Two electrons on a sphere, between two solvable couplings

Two electrons on the surface of a sphere in ℝ³ have H = −½(∇₁² + ∇₂²) + V, with V = 23/r along the chord r, for unit radius. For a radius of 23 bohr the energy is E/529 hartree. E is the lowest level of symmetry ³Dᵉ, whose states are functions of r times x₁y₁ − x₂y₂.

Bounds are rounded outwards (lower ones down, upper ones up), and λ's fraction of the way between the solvable couplings is rounded down. Relative errors come from the printed numbers.

Write the state as f(r) times the free state with orbital momenta 0 and 2. On f, H = 3 + K + V, and means ⟨…⟩ have the weight r³(4 − r²) on [0, 2]. Here Krᵏ = ¼k(k + 6) rᵏ − k(k + 2) rᵏ⁻². With V = λ/r and ε = E − 3, f = Σcₖrᵏ needs k(k + 2)cₖ = λcₖ₋₁ + [¼(k − 2)(k + 4) − ε]cₖ₋₂, with c₀ = 1.

To end at degree 5 the series needs ε = 55/4, and then c₁ = (1/3)λ, c₂ = −55/32 + (1/24)λ², c₃ = −(61/160)λ + (1/360)λ³, c₄ = 715/1024 − (21/640)λ² + (1/8640)λ⁴, c₅ = (17239/179200)λ − (43/28800)λ³ + (1/302400)λ⁵ and c₆ = −3575/65536 + (39289/8601600)λ² − (37/921600)λ⁴ + (1/14515200)λ⁶. The largest zero of c₆, λ ≈ 20.83944, gives the nodeless ground state f ≈ 1 + 6.946r + 16.38r² + 17.19r³ + 8.277r⁴ + 1.489r⁵.

To end at degree 6 the series needs ε = 18, and then c₁ = (1/3)λ, c₂ = −9/4 + (1/24)λ², c₃ = −(23/45)λ + (1/360)λ³, c₄ = 21/16 − (197/4320)λ² + (1/8640)λ⁴, c₅ = (113/560)λ − (83/37800)λ³ + (1/302400)λ⁵, c₆ = −7/32 + (8567/725760)λ² − (59/907200)λ⁴ + (1/14515200)λ⁶ and c₇ = −(2411/141120)λ + (10957/32659200)λ³ − (41/32659200)λ⁵ + (1/914457600)λ⁷. The largest zero of c₇, λ ≈ 27.93966, gives likewise f ≈ 1 + 9.313r + 30.28r² + 46.30r³ + 36.24r⁴ + 14.05r⁵ + 2.137r⁶.

ε(λ) is concave, being a minimum of linear functions, and λ = 23 lies at least 0.30429 of the way from 20.83944 to 27.93966, so ε ≥ 55/4 + 0.30429 × 17/4 ≥ 15.043. The two exact states, used as trial states, give the tangents 55/4 + 2.16056 × 0.605808 ≤ 15.0589 and 18 − 4.93966 × 0.592255 ≤ 15.0745, whose slopes are their means of 1/r.

At λ = 23 itself, take ε = 15.01, the best from a scan, and stop at degree 6, working with exact coefficients and rounding only for display:
f ≈ 1 + (23/3)r + 20.165r² + 24.143r³ + 13.886r⁴ + 3.4274r⁵ + 0.19295r⁶
(K + V − 15.01)f ≈ 0.1192r⁵ + 0.5769r⁶.
Both are positive, so Barta gives ε ≥ 15.01.
With 15.25 and degree 5:
f ≈ 1 + (23/3)r + (1933/96)r² + 23.974r³ + 13.537r⁴ + 3.0733r⁵
(K + V − 15.25)f ≈ −0.3818r⁴ − 4.610r⁵.
Their signs differ everywhere, so the mean energy is lower and ε ≤ 15.25.

⟨Krᵏ⟩ = 0 and ⟨r⟩ = 48/35 give ⟨r²⟩ = 2, ⟨r³⟩ = 64/21, ⟨r⁴⟩ = 24/5, ⟨r⁵⟩ = 256/33, ⟨r⁶⟩ = 64/5, ⟨r⁷⟩ = 3072/143 and ⟨r⁸⟩ = 256/7, and so on. So Barta's unrounded f has ⟨f²⟩ ≈ 69293, mean 15.01 + 0.0436782 and variance 0.000137. The series ends at degree 6 with one change of sign at λ ≈ 17.35, where the second level is therefore at least 18, and it rises with λ, so Temple subtracts 0.000137/(18 − 15.0536782).

Against the estimate ε ≈ 15.05365864 from 14 powers:
method | ε | relative error
chord | ≥ 15.043 | 0.071%
series of degree 6 | ≥ 15.01 | 0.29%
Temple | ≥ 15.053631 | 0.00018%
better tangent | ≤ 15.0589 | 0.035%
series of degree 5 | ≤ 15.25 | 1.3%
mean of Barta's f | ≤ 15.053679 | 0.00014%
Hence 18.053631 ≤ E ≤ 18.053679.